Sharing the field among bonds: the XYZ model in a field on a graph of five sites and seven bonds

Each site has a spin ½ with Pauli matrices X, Y, Z, and a string is a product of these. Enclose the lowest eigenvalue E₀ of
  (a) H = −2X₁X₂ − 2Y₁Y₂ + Z₁Z₂ − 5X₁X₃ − 2X₁X₄ − 5X₂X₃ − 2X₂X₄ − 5X₃X₄ − Y₃Y₄ − Z₃Z₄ − 5X₄X₅ − 2Y₄Y₅ − 6Z₁ − 6Z₂ − Z₃ − Z₄ − 6Z₅
  (b) H = −5X₁X₂ − Z₁Z₂ − 5X₁X₃ − Z₁Z₃ − 3X₁X₄ − Y₁Y₄ − Z₁Z₄ − 5X₂X₃ − Z₂Z₃ − 3X₂X₄ − Y₂Y₄ − Z₂Z₄ − 3X₃X₄ − Y₃Y₄ − Z₃Z₄ − 4X₄X₅ − Y₄Y₅ − 2Z₁ − 2Z₂ − 2Z₃ − 6Z₄ − 6Z₅
  (c) H = −2X₁X₂ − 2Y₁Y₂ + 2Z₁Z₂ − 2X₁X₃ − 2Y₁Y₃ + 2Z₁Z₃ − 3X₁X₄ − Y₁Y₄ − Z₁Z₄ − 2X₂X₃ − 2Y₂Y₃ + 2Z₂Z₃ − 3X₂X₄ − Y₂Y₄ − Z₂Z₄ − 3X₃X₄ − Y₃Y₄ − Z₃Z₄ − 4X₄X₅ − 2Y₄Y₅ − 8Z₁ − 8Z₂ − 8Z₃ − 8Z₄ − 4Z₅

Bounds are rounded outwards (lower ones down, upper ones up). Percentages come from the rounded numbers as printed.

(a) Giving each term its own lowest eigenvalue, E₀ ≥ −53. On one bond, ZZ = q = ±1 is conserved, so YY = −qXX and the second Z is q times the first. That leaves two anticommuting strings, so xXX + yYY + zZZ with fields −b and −b′ has the lowest level qz − √((x − qy)² + (b + qb′)²), listed below for q = 1 and then −1. Each site's field may be divided among its bonds so as to raise the total. Split H into the left sides of
  −2X₁X₂ − 2Y₁Y₂ + Z₁Z₂ − (5/2)Z₁ − (7/2)Z₂ ≥ min(1 − √(0² + 6²), −1 − √(4² + 1²)) = −1 − √17
  −5X₁X₃ − (5/2)Z₁ ≥ min(−√(5² + (5/2)²), −√(5² + (5/2)²)) = −5√5/2
  −2X₁X₄ − Z₁ ≥ min(−√(2² + 1²), −√(2² + 1²)) = −√5
  −5X₂X₃ − (3/2)Z₂ − Z₃ ≥ min(−√(5² + (5/2)²), −√(5² + (1/2)²)) = −5√5/2
  −2X₂X₄ − Z₂ ≥ −√5
  −5X₃X₄ − Y₃Y₄ − Z₃Z₄ + (1/2)Z₄ ≥ min(−1 − √(4² + (1/2)²), 1 − √(6² + (1/2)²)) = −1 − √65/2
  −5X₄X₅ − 2Y₄Y₅ − (3/2)Z₄ − 6Z₅ ≥ min(−√(3² + (15/2)²), −√(7² + (9/2)²)) = −√277/2
So E₀ ≥ −2 − 7√5 − √17 − √65/2 − √277/2 ≥ −34.1284.

For an upper bound, take these blocks side by side (unnormalized, with Z = 1 on ↑):
  3|↑↑↑⟩ − 3|↑↑↓⟩ − 2|↑↓↑⟩ + 2|↑↓↓⟩ − 2|↓↑↑⟩ + 2|↓↑↓⟩ + |↓↓↑⟩ − |↓↓↓⟩ on sites 1, 2 and 3, with ⟨X₁⟩ = ⟨X₂⟩ = −8/9, ⟨Z₁⟩ = ⟨Z₂⟩ = 4/9, ⟨X₃⟩ = −1, ⟨Y₃⟩ = ⟨Z₃⟩ = 0, ⟨X₁X₂⟩ = 7/9, ⟨X₁X₃⟩ = ⟨X₂X₃⟩ = 8/9, ⟨Y₁Y₂⟩ = ⟨Z₁Z₂⟩ = 1/9
  7|↑↑⟩ − 3|↑↓⟩ − 7|↓↑⟩ + 2|↓↓⟩ on sites 4 and 5, with ⟨X₄⟩ = −110/111, ⟨Y₄⟩ = 0, ⟨Z₄⟩ = 5/111, ⟨Z₅⟩ = 85/111, ⟨X₄X₅⟩ = 70/111, ⟨Y₄Y₅⟩ = 14/111
A term's mean is the product of its parts' means in the blocks. This gives ⟨H⟩ = −2·(7/9) − 2·(1/9) + 1/9 − 5·(8/9) − 2·(−8/9)·(−110/111) − 5·(8/9) − 2·(−8/9)·(−110/111) − 5·(−1)·(−110/111) − 5·(70/111) − 2·(14/111) − 6·(4/9) − 6·(4/9) − 5/111 − 6·(85/111) ≤ −32.4124.

Hence −34.1284 ≤ E₀ ≤ −32.4124, a gap of 5.3% of the trial energy's depth below the spectrum's mean (at 0). Numerically (uncertified) E₀ ≈ −32.5507, so the lower bound has 92% of the slack.

(b) Term by term, E₀ ≥ −56. Split H into the left sides of
  −5X₁X₂ − Z₁Z₂ − Z₁ − Z₂ ≥ min(−1 − √(5² + 2²), 1 − √(5² + 0²)) = −1 − √29
  −5X₁X₃ − Z₁Z₃ − Z₁ − Z₃ ≥ −1 − √29
  −3X₁X₄ − Y₁Y₄ − Z₁Z₄ − 2Z₄ ≥ min(−1 − √(2² + 2²), 1 − √(4² + 2²)) = −1 − 2√2
  −5X₂X₃ − Z₂Z₃ − Z₂ − Z₃ ≥ −1 − √29
  −3X₂X₄ − Y₂Y₄ − Z₂Z₄ − (3/2)Z₄ ≥ min(−1 − √(2² + (3/2)²), 1 − √(4² + (3/2)²)) = −7/2
  −3X₃X₄ − Y₃Y₄ − Z₃Z₄ − (3/2)Z₄ ≥ −7/2
  −4X₄X₅ − Y₄Y₅ − Z₄ − 6Z₅ ≥ min(−√(3² + 7²), −√(5² + 5²)) = −√58
So E₀ ≥ −11 − 2√2 − 3√29 − √58 ≥ −37.5997.

For an upper bound, take these blocks side by side:
  6|↑↑↑⟩ + 4|↑↑↓⟩ + 4|↑↓↑⟩ + 3|↑↓↓⟩ + 4|↓↑↑⟩ + 3|↓↑↓⟩ + 3|↓↓↑⟩ + 3|↓↓↓⟩ on sites 1, 2 and 3, with ⟨X₁⟩ = ⟨X₂⟩ = ⟨X₃⟩ = 19/20, ⟨Y₁⟩ = ⟨Y₂⟩ = ⟨Y₃⟩ = 0, ⟨Z₁⟩ = ⟨Z₂⟩ = ⟨Z₃⟩ = 17/60, ⟨X₁X₂⟩ = ⟨X₁X₃⟩ = ⟨X₂X₃⟩ = 11/12, ⟨Z₁Z₂⟩ = ⟨Z₁Z₃⟩ = ⟨Z₂Z₃⟩ = 1/6
  6|↑↑⟩ + |↑↓⟩ + 3|↓↑⟩ + |↓↓⟩ on sites 4 and 5, with ⟨X₄⟩ = 38/47, ⟨Y₄⟩ = 0, ⟨Z₄⟩ = 27/47, ⟨Z₅⟩ = 43/47, ⟨X₄X₅⟩ = 18/47, ⟨Y₄Y₅⟩ = −6/47
This gives ⟨H⟩ = −5·(11/12) − 1/6 − 5·(11/12) − 1/6 − 3·(19/20)·(38/47) − (17/60)·(27/47) − 5·(11/12) − 1/6 − 3·(19/20)·(38/47) − (17/60)·(27/47) − 3·(19/20)·(38/47) − (17/60)·(27/47) − 4·(18/47) + 6/47 − 2·(17/60) − 2·(17/60) − 2·(17/60) − 6·(27/47) − 6·(43/47) = −3167/94 ≤ −33.6914.

Hence −37.5997 ≤ E₀ ≤ −33.6914, a gap of 12% of the trial energy's depth below the spectrum's mean (at 0). Numerically E₀ ≈ −34.2605, so the lower bound has 85% of the slack.

(c) Term by term, E₀ ≥ −75. Split H into the left sides of
  −2X₁X₂ − 2Y₁Y₂ + 2Z₁Z₂ − (7/2)Z₁ − (9/2)Z₂ ≥ min(2 − √(0² + 8²), −2 − √(4² + 1²)) = −2 − √17
  −2X₁X₃ − 2Y₁Y₃ + 2Z₁Z₃ − 4Z₁ − 4Z₃ ≥ min(2 − √(0² + 8²), −2 − √(4² + 0²)) = −6
  −3X₁X₄ − Y₁Y₄ − Z₁Z₄ − (1/2)Z₁ − (3/2)Z₄ ≥ min(−1 − √(2² + 2²), 1 − √(4² + 1²)) = −1 − 2√2
  −2X₂X₃ − 2Y₂Y₃ + 2Z₂Z₃ − 4Z₂ − 4Z₃ ≥ −6
  −3X₂X₄ − Y₂Y₄ − Z₂Z₄ + (1/2)Z₂ − 3Z₄ ≥ min(−1 − √(2² + (5/2)²), 1 − √(4² + (7/2)²)) = 1 − √113/2
  −3X₃X₄ − Y₃Y₄ − Z₃Z₄ − (3/2)Z₄ ≥ −7/2
  −4X₄X₅ − 2Y₄Y₅ − 2Z₄ − 4Z₅ ≥ min(−√(2² + 6²), −√(6² + 2²)) = −2√10
So E₀ ≥ −35/2 − 2√2 − 2√10 − √17 − √113/2 ≥ −36.0912.

For an upper bound, take these blocks side by side:
  2|↑↑↑⟩ + |↑↑↓⟩ + |↑↓↑⟩ + |↓↑↑⟩ on sites 1, 2 and 3, with ⟨X₁⟩ = ⟨X₂⟩ = ⟨X₃⟩ = 4/7, ⟨Y₁⟩ = ⟨Y₂⟩ = ⟨Y₃⟩ = 0, ⟨Z₁⟩ = ⟨Z₂⟩ = ⟨Z₃⟩ = 5/7, ⟨X₁X₂⟩ = ⟨X₁X₃⟩ = ⟨Y₁Y₂⟩ = ⟨Y₁Y₃⟩ = ⟨X₂X₃⟩ = ⟨Y₂Y₃⟩ = 2/7, ⟨Z₁Z₂⟩ = ⟨Z₁Z₃⟩ = ⟨Z₂Z₃⟩ = 3/7
  7|↑↑⟩ + 2|↑↓⟩ + 2|↓↑⟩ + |↓↓⟩ on sites 4 and 5, with ⟨X₄⟩ = 16/29, ⟨Y₄⟩ = 0, ⟨Z₄⟩ = ⟨Z₅⟩ = 24/29, ⟨X₄X₅⟩ = 11/29, ⟨Y₄Y₅⟩ = −3/29
This gives ⟨H⟩ = −2·(2/7) − 2·(2/7) + 2·(3/7) − 2·(2/7) − 2·(2/7) + 2·(3/7) − 3·(4/7)·(16/29) − (5/7)·(24/29) − 2·(2/7) − 2·(2/7) + 2·(3/7) − 3·(4/7)·(16/29) − (5/7)·(24/29) − 3·(4/7)·(16/29) − (5/7)·(24/29) − 4·(11/29) − 2·(−3/29) − 8·(5/7) − 8·(5/7) − 8·(5/7) − 8·(24/29) − 4·(24/29) = −6872/203 ≤ −33.8522.

Hence −36.0912 ≤ E₀ ≤ −33.8522, a gap of 6.6% of the trial energy's depth below the spectrum's mean (at 0). Numerically E₀ ≈ −34.3039, so the lower bound has 80% of the slack.